Lower bounds from smaller clusters, for an exciton on a neutral donor with hole mass 2 and electron mass 1

Four point charges move in continuous three-dimensional space, with H = Σ pᵢ²/2mᵢ + Σᵢ<ⱼ qᵢqⱼ/rᵢⱼ and ħ = 1. Particles 1 to 4 have charges +1, +1, −1, −1 and masses ∞, 2, 1, 1. E is the bottom of the spectrum, with identical particles symmetric in space. Labels such as 13 name groups of particles. Bound E by splitting H.

Bounds are rounded outwards (lower ones down, upper ones up). Gaps, and percentages of them, come from the printed numbers.

If H is split into pieces, E is at least the sum of their ground energies. An attraction −g/r with kinetic energy νk²/2, where the momentum k is conjugate to the separation, has the ground energy −g²/(2ν). An isolated pair has ν = 1/mᵢ + 1/mⱼ:
attracting pairs | g | ν | energy alone
13, 14 | 1 | 1 | −0.5
23, 24 | 1 | 1.5 | −1/3

Drop the repulsions (12, 34) and divide each particle's kinetic energy equally among its attractions. Rounded down, the pairs get ν₁₃ = ν₁₄ = 0.5; ν₂₃ = ν₂₄ = 0.75, so E ≥ −½[2 × 1/0.5 + 2 × 1/0.75] ≥ −3.3334. Better, particle 2 gives 0.5 to 23 and 0.5 to 24; 3 gives 0.62 to 13 and 0.38 to 23; 4 gives 0.62 to 14 and 0.38 to 24. Then ν₁₃ = ν₁₄ = 0.62; ν₂₃ = ν₂₄ = 0.63, and E ≥ −½[2 × 1/0.62 + 2 × 1/0.63] ≥ −3.2003.

Any combination Σcₙpₙ with cⱼ − cᵢ = 1 (and c₁ = 0) is conjugate to the separation of i and j. A semidefinite program picks
k₁₃ = 0.227p₂ + p₃ + 0.067p₄, ν₁₃ = 0.742
k₁₄ = 0.227p₂ + 0.067p₃ + p₄, ν₁₄ = 0.742
k₂₃ = −0.483p₂ + 0.517p₃ − 0.107p₄, ν₂₃ = 0.907
k₂₄ = −0.483p₂ − 0.107p₃ + 0.517p₄, ν₂₄ = 0.907
To three decimals, Σνk² is 0.5p₂² + 0.998p₃² + 0.998p₄² − 0.002p₃·p₄, and twice the kinetic energy is 0.5p₂² + p₃² + p₄². Unrounded, the latter minus the former is positive semidefinite. So E ≥ −½[2 × 1/0.742 + 2 × 1/0.907] ≥ −2.4503.

A triple can also keep part of a repulsion. Each takes a positive part of the kinetic form, which fixes its three ν (rounded here, with their shares of the isolated values; the rest of each is spent in triples that lack that pair). Its energy is at least inf (hφ)/φ for its Hamiltonian h and any φ > 0 (Barta). Here log φ is a polynomial of 255 terms in compactified distances, and Bernstein expansions verify the infimum. With optimized shares:
134: potential −0.54/r₁₃ − 0.54/r₁₄ + 0.58/r₃₄, with ν₁₃ = 0.4329 (43%), ν₁₄ = 0.4329 (43%), ν₃₄ = 0.5695 (28%). Its pair 13 alone would have −0.3368, and the triple is above −0.34194.
234: potential −0.36/r₂₃ − 0.36/r₂₄ + 0.42/r₃₄, with ν₂₃ = 0.4304 (29%), ν₂₄ = 0.4304 (29%), ν₃₄ = 0.0275 (1.4%). Its pair 23 alone would have −0.1506, and the triple is above −0.15257.
123 (and likewise 124): potential −0.46/r₁₃ − 0.64/r₂₃ + 0.5/r₁₂, with ν₁₃ = 0.5328 (53%), ν₂₃ = 0.8562 (57%), ν₁₂ = 0.0596 (12%). Its pair 23 alone would have −0.2392, and the triple is above −0.27099.
So E ≥ −0.34194 − 0.15257 − 2 × 0.27099 ≥ −1.0365.

Alternatively, keep all six forces. At each distance R of its nuclei, a hydrogen molecule's electrons lie above the clamped curve W(R), which includes 1/R and is bounded below separately. Let −ε(s) be the resulting lower bound on the nuclear motion sk²/2 + W, so that ε(0) = 1.1746. Let 3 and 4 play the molecule's electrons, with an inverse mass of at least a = 1, and keep only the relative motion of 1 and 2, whose inverse masses, rounded down, add up to ν = 0.5. Scaling gives s = ν/a ≥ 0.5, and E ≥ −ε/a = −1.0194/1 ≥ −1.0194.

From above, 200 correlated Gaussians give E ≤ −0.8840, in ball arithmetic. Relative to that energy:
pieces | E ≥ | gap | seconds
pairs, equal shares | −3.3334 | 277% | –
pairs, tuned shares | −3.2003 | 262% | –
pairs, mixed momenta | −2.4503 | 177% | 0.02
triples | −1.0365 | 17% | 51
one hydrogen molecule | −1.0194 | 15% | –
Thus −1.0194 ≤ E ≤ −0.8840, from the row for one hydrogen molecule. Triples close 90% of the gap that pairs leave.

The rest is uncertified. The triples' own trial energies add up to −1.0292, so up to about 4.8% of their gap comes from bounding them, and the rest from the splitting. With the repulsions dropped, the best triples would give about −2.35. In the Gaussian state the repulsion is 0.428 (12) and 0.410 (34), or 54% of the pairs' gap of 1.5663. Each triple's mean in that state exceeds its bound. The last column is the loss, relative to |E|, of the best splitting without that triple and its copies.
triple | mean | excess, over all copies | loss without it
134 | −0.29377 | 0.04817 | 22%
234 | −0.10221 | 0.05036 | 15%
123 (×2) | −0.24403 | 0.05392 | 74%

The relaxations' optimal ⟨1/r⟩, beside the Gaussian state's:
pairs | coupling | pairs' optimum | triples' optimum | Gaussians
12 | +1 | dropped | 0.40 | 0.428
13, 14 | −1 | 1.35 | 0.78 | 0.757
23, 24 | −1 | 1.10 | 0.59 | 0.546
34 | +1 | dropped | 0.30 | 0.410